Ground-state phase diagram of the 4-state Potts model on the chain

The infinite chain has a site at every integer x, and R is the distance between two sites. Each site has one of 4 colours s, and H = Σ J δ(sᵢ, sⱼ), counting each pair once, with couplings labelled by symmetry class.

class | R² | example | pairs per site
1 | 1 | 0 to 1 | 1
3 | 9 | 0 to 3 | 1
4 | 16 | −3 to 1 | 1

Bound the ground-state energy per site, E₀, for all real J₁, J₃ and J₄.

With spatial averages P = ⟨δ(sᵢ, sⱼ)⟩, the energy per site is E = J₁P₁ + J₃P₃ + J₄P₄. An inequality that holds in every state of a small cluster can be averaged over all the cluster's symmetry images. That makes it a linear constraint on these moments in any configuration, periodic or not. Below, a, b, c, … are the values on a cluster's sites, in order, and brackets give the classes of their pairs.

On the straight row a at −3, b at 0, c at 1 [bc in class 1; ab in 3; ac in 4], weights 1, −1, 1 give ⟨Σ N²⟩ = 3 − 2P₁ − 2P₃ + 2P₄ ≥ 1, or L₁ = 1 − P₁ − P₃ + P₄ ≥ 0. Here N is the total weight of the sites of one colour, and 4 integers with a given sum have the least Σ N² when as equal as possible.
On the sites of L₁, weights 1, 1, −1 give ⟨Σ N²⟩ = 3 − 2P₁ + 2P₃ − 2P₄ ≥ 1, or L₂ = 1 − P₁ + P₃ − P₄ ≥ 0.
On the sites of L₁, weights −1, 1, 1 give ⟨Σ N²⟩ = 3 + 2P₁ − 2P₃ − 2P₄ ≥ 1, or L₃ = 1 + P₁ − P₃ − P₄ ≥ 0.
On the straight row a at 2, b at 1, c at 0, d at −1 [ab, bc, cd in 1; da in 3], one of a = b, b = c, c = d, d ≠ a must fail. Their failure rates obey 3(1 − P₁) + (P₃) ≥ 1, or L₄ = 2 − 3P₁ + P₃ ≥ 0.

These, with the obvious P₁ ≥ 0, P₃ ≥ 0 and P₄ ≥ 0, enclose a polytope with 7 vertices. As E is linear, its least value at a vertex bounds E₀ from below.

vertex | k with Lₖ = 0 | P₁ | P₃ | P₄ | E
I | 1, 2, 3, 4 | 1 | 1 | 1 | J₁ + J₃ + J₄
II | 2, 3 | 0 | 0 | 1 | J₄
III | 1, 3 | 0 | 1 | 0 | J₃
IV | 2, 4 | 2/3 | 0 | 1/3 | (2J₁ + J₄)/3
V | – | 0 | 0 | 0 | 0
VI | 1, 4 | 3/4 | 1/4 | 0 | (3J₁ + J₃)/4
VII | 4 | 2/3 | 0 | 0 | 2J₁/3

Periodic structures realize these:
I: colour 1 everywhere.
II: colour 1 where x ≡ 0 mod 2; otherwise colour 2 (2-site cell).
III: colour 1 where x ≡ 0 mod 3; colour 2 for 1; otherwise colour 3 (3-site cell).
IV: colour 1 where x ≡ 0, 1, 2 mod 6; otherwise colour 2 (6-site cell).
V: colour 1 where x ≡ 0 mod 7; colour 2 for 3, 5; colour 3 for 1, 6; otherwise colour 4 (7-site cell).
VI: colour 1 where x ≡ 0, 1, 2, 3 mod 8; otherwise colour 2 (8-site cell).
VII: colour 1 where x ≡ 0, 1, 2 mod 9; colour 2 for 3, 4, 5; otherwise colour 3 (9-site cell).

As all 7 are realized, the bound is always exact. A realized vertex is a ground state wherever no adjacent vertex (in brackets) is lower:
I: J₁ + J₃ ≤ 0 (II), J₁ + J₄ ≤ 0 (III), J₁ + 3J₃ + 2J₄ ≤ 0 (IV), J₁ + 3J₃ + 4J₄ ≤ 0 (VI).
II: J₁ + J₃ ≥ 0 (I), J₃ ≥ J₄ (III), J₁ ≥ J₄ (IV), J₄ ≤ 0 (V).
III: J₁ + J₄ ≥ 0 (I), J₄ ≥ J₃ (II), J₃ ≤ 0 (V), J₁ ≥ J₃ (VI).
IV: J₁ + 3J₃ + 2J₄ ≥ 0 (I), J₄ ≥ J₁ (II), J₄ ≤ 0 (VII).
V: J₄ ≥ 0 (II), J₃ ≥ 0 (III), J₁ ≥ 0 (VII).
VI: J₁ + 3J₃ + 4J₄ ≥ 0 (I), J₃ ≥ J₁ (III), J₁ + 3J₃ ≤ 0 (VII).
VII: J₄ ≥ 0 (IV), J₁ ≤ 0 (V), J₁ + 3J₃ ≥ 0 (VI).

The last table starts from the box in which each moment has its own range, and admits the Lₖ by cluster size. It counts the region's vertices and those that a structure realizes. The searches whose results were kept took under 0.01 s, with candidate clusters and inequalities already listed.

inequalities | vertices | realized | relative volume
none | 8 | 4 | 2.14
up to 3 sites | 5 | 4 | 1.07
up to 4 sites | 7 | 7 | 1.00